Certified bond orders and spin densities of the nonatetraenyl radical in the Pariser–Parr–Pople model

The molecule is C₉H₁₁, with the SMILES [CH2]C=CC=CC=CC=C. Its nine carbons, numbered in that order, have one π orbital each, and the eight bonds are 1–2–…–9. The Hamiltonian is H = −t Σ hᵢⱼ + U Σ nᵢ↑nᵢ↓ + Σ Vᵢⱼ(nᵢ − 1)(nⱼ − 1), where hᵢⱼ = Σσ (c†ᵢσ cⱼσ + h.c.) hops along a bond. Here t = 2.4 eV and U = 11.13 eV. The geometry is idealized as flat, with bonds of 1.4 Å and 120° angles; 1–2–3–4, 2–3–4–5, 3–4–5–6, 4–5–6–7, 5–6–7–8 and 6–7–8–9 are trans. The last sum has each pair of atoms once. At r Å apart, Vᵢⱼ is the Mataga–Nishimoto form U/(1 + Ur/14.4) rounded to 0.01 eV, which at the shortest distances gives 5.35 eV at 1.40 Å, 3.87 eV at 2.425 Å and 2.88 eV at 3.70 Å.

Consider the lowest state of this finite lattice model with nine π electrons and total spin S = Sᶻ = 1/2, or the equal mixture if there are several. We bound its expectation values of 12 local operators X, such as h₁₂, Sᶻ₅, n₁↑n₁↓ and S₁·S₂. A bond's order is ⟨hᵢⱼ⟩/2.

Bounds are rounded outwards (lower ones down, upper ones up). Ratios and percentages come from the printed numbers.

The Hückel levels are ±4.565, ±3.883, ±2.821, ±1.483 and 0 eV, so nine free electrons leave an open shell, with one in the orbital at 0 eV. Atom by atom, the frontier orbital is (0.45, 0, −0.45, 0, 0.45, 0, −0.45, 0, 0.45) at 0 eV. A Lanczos vector of spin 1/2 over 15,876 determinants shows that the lowest doublet has ⟨H⟩ ≤ −15.0588 eV, against −13.2925 eV for the best determinant found, a correlation energy of 1.7663 eV. So that doublet's ⟨X⟩ lies between the least and greatest values over all moments that obey its ceiling on ⟨H⟩, make ⟨A†B⟩ a positive semidefinite matrix, and have ⟨A†Z⟩ = 0 for Z = Σnᵢ − 9 and the total Sᶻ − 1/2 and S⁺. They are also invariant under particle–hole conjugation and the symmetry (1↔9, 2↔8, 3↔7, 4↔6). A and B run over 1, cᵢσ, nᵢ, nᵢ↑nᵢ↓, cᵢ↑cᵢ↓ and the spins Sᵢ and the families below, together with adjoints, spin-rotated images and i ↔ j.

level | added | moments | ⟨H⟩ ≥ | room under the ceiling | room/correlation energy | seconds for all X
1 | nᵢ↓cᵢ↑ on the 9 atoms | 222 | −17.2393 | 2.1805 | 123% | 1.5
2 | c†c and cc on all 36 pairs (the D, Q and G conditions) | 1456 | −15.3654 | 0.3066 | 17% | 92
3 | Sᶻᵢcⱼ↑ + S⁻ᵢcⱼ↓ on the 8 bonds; nᵢcⱼ↑ on the 8 bonds | 1771 | −15.3112 | 0.2524 | 14% | 140
4 | stationarity conditions, ⟨[H, A†B]⟩ = 0, true of any eigenstate, for A and B of the form cᵢ↑ or nᵢ↓cᵢ↑ | 1823 | −15.3087 | 0.2499 | 14% | 140

Each end of each interval on ⟨X⟩ has its own verified certificate.

X | free electrons | level 1 | level 2 | level 3 | level 4 | symmetry-averaged trial state
h₁₂ | 1.655 | [0.39, 1.95] | [1.03, 1.71] | [1.086, 1.692] | [1.181, 1.605] | 1.471
h₂₃ | 1.063 | [0.16, 1.77] | [0.59, 1.30] | [0.615, 1.261] | [0.738, 1.146] | 0.902
h₃₄ | 1.365 | [0.24, 1.81] | [0.86, 1.50] | [0.912, 1.475] | [0.998, 1.365] | 1.224
h₄₅ | 1.231 | [0.28, 1.42] | [0.78, 1.30] | [0.819, 1.281] | [0.914, 1.221] | 1.076
h₁₂ − h₂₃ | 0.592 | [−1.19, 1.66] | [−0.20, 1.06] | [−0.114, 1.022] | [0.093, 0.814] | 0.569
Sᶻ₁ | 0.100 | [−0.25, 0.36] | [−0.01, 0.29] | [0.004, 0.279] | [0.045, 0.248] | 0.147
Sᶻ₄ | 0.000 | [−0.24, 0.34] | [−0.15, 0.10] | [−0.137, 0.072] | [−0.119, 0.057] | −0.083
Sᶻ₅ | 0.100 | [−0.25, 0.49] | [−0.07, 0.33] | [−0.049, 0.314] | [−0.003, 0.263] | 0.170
n₁↑n₁↓ | 0.240 | [0.00, 0.29] | [0.056, 0.161] | [0.061, 0.157] | [0.071, 0.145] | 0.110
n₄↑n₄↓ | 0.250 | [0.03, 0.35] | [0.091, 0.191] | [0.099, 0.189] | [0.102, 0.186] | 0.149
S₁·S₂ | −0.257 | [−0.70, 0.70] | [−0.55, −0.27] | [−0.530, −0.288] | [−0.517, −0.304] | −0.437
S₂·S₃ | −0.106 | [−0.68, 0.68] | [−0.36, −0.07] | [−0.336, −0.076] | [−0.320, −0.088] | −0.179

Level 2 proves that the interaction lowers ⟨n₁↑n₁↓⟩ and that the interaction lowers ⟨S₁·S₂⟩. Level 4 proves that bond 1–2 has a higher order than 2–3. No level proves that the spin density on atom 4 is negative, as in the trial state. Subtracting level 4's intervals of h₁₂ and h₂₃ would give [0.035, 0.867], 1.15 times as wide as bounding the difference itself. Stationarity narrows the intervals by 7% for n₄↑n₄↓ up to 37% for h₂₃.

A worse trial state raises the ceiling. At level 3 the interval for h₂₃ then grows like this:

ceiling raised by | room | interval | width/√room
0 | 0.2524 | [0.615, 1.261] | 1.3
0.3 | 0.5524 | [0.455, 1.399] | 1.3
0.8 | 1.0524 | [0.270, 1.550] | 1.2
4 | 4.2524 | [−0.362, 1.932] | 1.1

From the first row to the third, the width goes as the room to the power 0.48, near the ½ expected if the least energy at fixed ⟨X⟩ is quadratic in ⟨X⟩.